12 + 10 unequal charges on the sphere S² with the inverse-cube repulsion 1/r³

22 classical particles lie on the unit sphere in ℝ³: 12 of kind A with charge q = 1 and 10 of kind B with charge q = 3. A pair at chord distance r has the energy qq′ times 1/r³. Enclose the lowest total energy E₀.

Bounds are rounded outwards (lower ones down, upper ones up). Unless stated otherwise, gaps come from the printed bounds, and shares of the gap are rounded so that they add up.

With t = x·y = 1 − r²/2, two unit charges have f(t) = 1/(2 − 2t)^(3/2). The zonal polynomials of S² are P₁ = t, P₂ = (3t² − 1)/2, P₃ = (5t³ − 3t)/2, P₄ = (35t⁴ − 30t² + 3)/8, … By the addition theorem, Σ_ij z_i z_j P_k(t_ij) ≥ 0 for any weights z.

First take z = q. Then any h = Σ c_k P_k ≤ f with c₁, c₂, … ≥ 0 gives E₀ ≥ [1764c₀ − 102h(1)]/2, as Σq = 42 and Σq² = 102. That is the Delsarte–Yudin problem for M = 294/17 ≈ 17.294 equal particles. If their low multipoles vanished, a particle's partners would have Σ t^j = M⟨t^j⟩ − 1, with the uniform average ⟨t^j⟩, that is −1, 4.7647, −1, 2.4588, −1, 1.4706, … The best h of degree m touches f at the nodes t of their Gauss or Radau rule, with weights w, and proves 51 Σ w f. The table uses the unrounded t and w.
m | t (w) | f(t) | lower bound
1 | −0.061 (16.29) | 0.3233 | 268
2 | −1 (4.02), 0.246 (12.27) | 0.1250, 0.5402 | 363
3 | −0.613 (7.94), 0.462 (8.36) | 0.1726, 0.8965 | 451
4 | −1 (1.71), −0.363 (8), 0.551 (6.58) | 0.1250, 0.2221, 1.174 | 495.3
5 | −0.813 (4.02), −0.149 (6.81), 0.599 (5.46) | 0.1449, 0.2872, 1.394 | 518.0
6 | −1 (0.61), −0.726 (4.08), −0.099 (6.33), 0.607 (5.28) | 0.1250, 0.1559, 0.3067, 1.433 | 520.8

A single h touches f at the same t for all pairs, whatever their charges. Instead give pairs of the kinds a and b their own h_ab = c_ab + Σ G_k[a, b] P_k ≤ f. If the matrices G_k are positive semidefinite, each multipole term T_k = ½ Σ_ij q_i q_j G_k[a_i, a_j] P_k(t_ij) is nonnegative, and E is a constant plus Σ_pairs qq′(f − h_ab) + Σ T_k. A certificate of degree 4, checked in interval arithmetic, is
h_AA = 0.9069 + 1.964 P₁ + 1.935 P₂ + 1.495 P₃ + 0.742 P₄
h_AB = 0.8639 + 1.628 P₁ + 1.459 P₂ + 0.957 P₃ + 0.387 P₄
h_BB = 0.7899 + 1.35 P₁ + 1.101 P₂ + 0.618 P₃ + 0.202 P₄
The G_k pass an exact positivity test, with determinants 0.0010, 0.0018, 0.0081, 0.00012. The constant is qq′c_ab for each pair, less ½q² Σ_k G_k[a, a] for each particle:
E₀ ≥ 66 × 0.9069 + 360 × 0.8639 + 405 × 0.7899 − 6 × 6.136 − 45 × 3.271 = 506.7579.

Semidefinite programs give the best certificates. The middle columns are the dual optimum's nearest shell with at least 0.05 partners, as t (partners), and are uncertified.
degree | A around A | A around B | B around B | lower bound | seconds
1 | 0.007 (11) | −0.041 (12) | −0.091 (9) | 269 | 0.05
2 | 0.34 (7.46) | 0.275 (9.41) | 0.203 (6.65) | 365 | 0.09
4 | 0.68 (4.87) | 0.592 (4.4) | 0.484 (3.98) | 507.1 | 0.1
6 | 0.784 (2.27) | 0.674 (3.78) | 0.521 (3.07) | 550.99 | 0.2
8 | 0.788 (1.3) | 0.685 (4.26) | 0.53 (2.4) | 555.05 | 0.3
13 | 0.78 (1.19) | 0.688 (4.29) | 0.555 (1.99) | 556.74 | 0.5
22 | 0.78 (1.19) | 0.688 (4.29) | 0.555 (1.98) | 556.76 | 0.9

The best of 800 numerical descents (point group C1) has its nearest pairs in these ranges (up to four in a row).
pairs | t (partners) | energy of all such pairs
A around A | 0.8 to 0.73 (2), 0.33 to 0.14 (2.33), 0.01 to −0.1 (1.67), −0.3 to −0.39 (1.17) | 56.53
A around B | 0.72 to 0.66 (3.6), 0.29 (0.1), 0.22 to −0.02 (3.1), −0.13 to −0.25 (1.6) | 292.65
B around B | 0.6 to 0.54 (2.4), 0.17 to −0.05 (2.6), −0.19 (0.2), −0.32 (0.2) | 209.35
So 556.76 ≤ E₀ ≤ 558.53. Relative to the upper bound, the gap is 6.8% with a single h of degree 6, and with matrices 52% at degree 1, 35% at 2, 9.2% at 4, 1.3% at 6, 0.62% at 8, 0.32% at 13 and 0.32% at 22.

From unrounded values, the last gap comes from T₂ (21%), f − h on AB pairs (19%), T₃ (16%), f − h on BB pairs (10%) and other terms, each no larger (34% in all). In the degree-22 certificate, the top eigenvectors of G₁, G₂, …, times the charges, weight a B 2.22, 1.98, 1.7, 1.38, 1.01, 0.56, 0.002, −0.77 times as much as an A, against the charge ratio 3.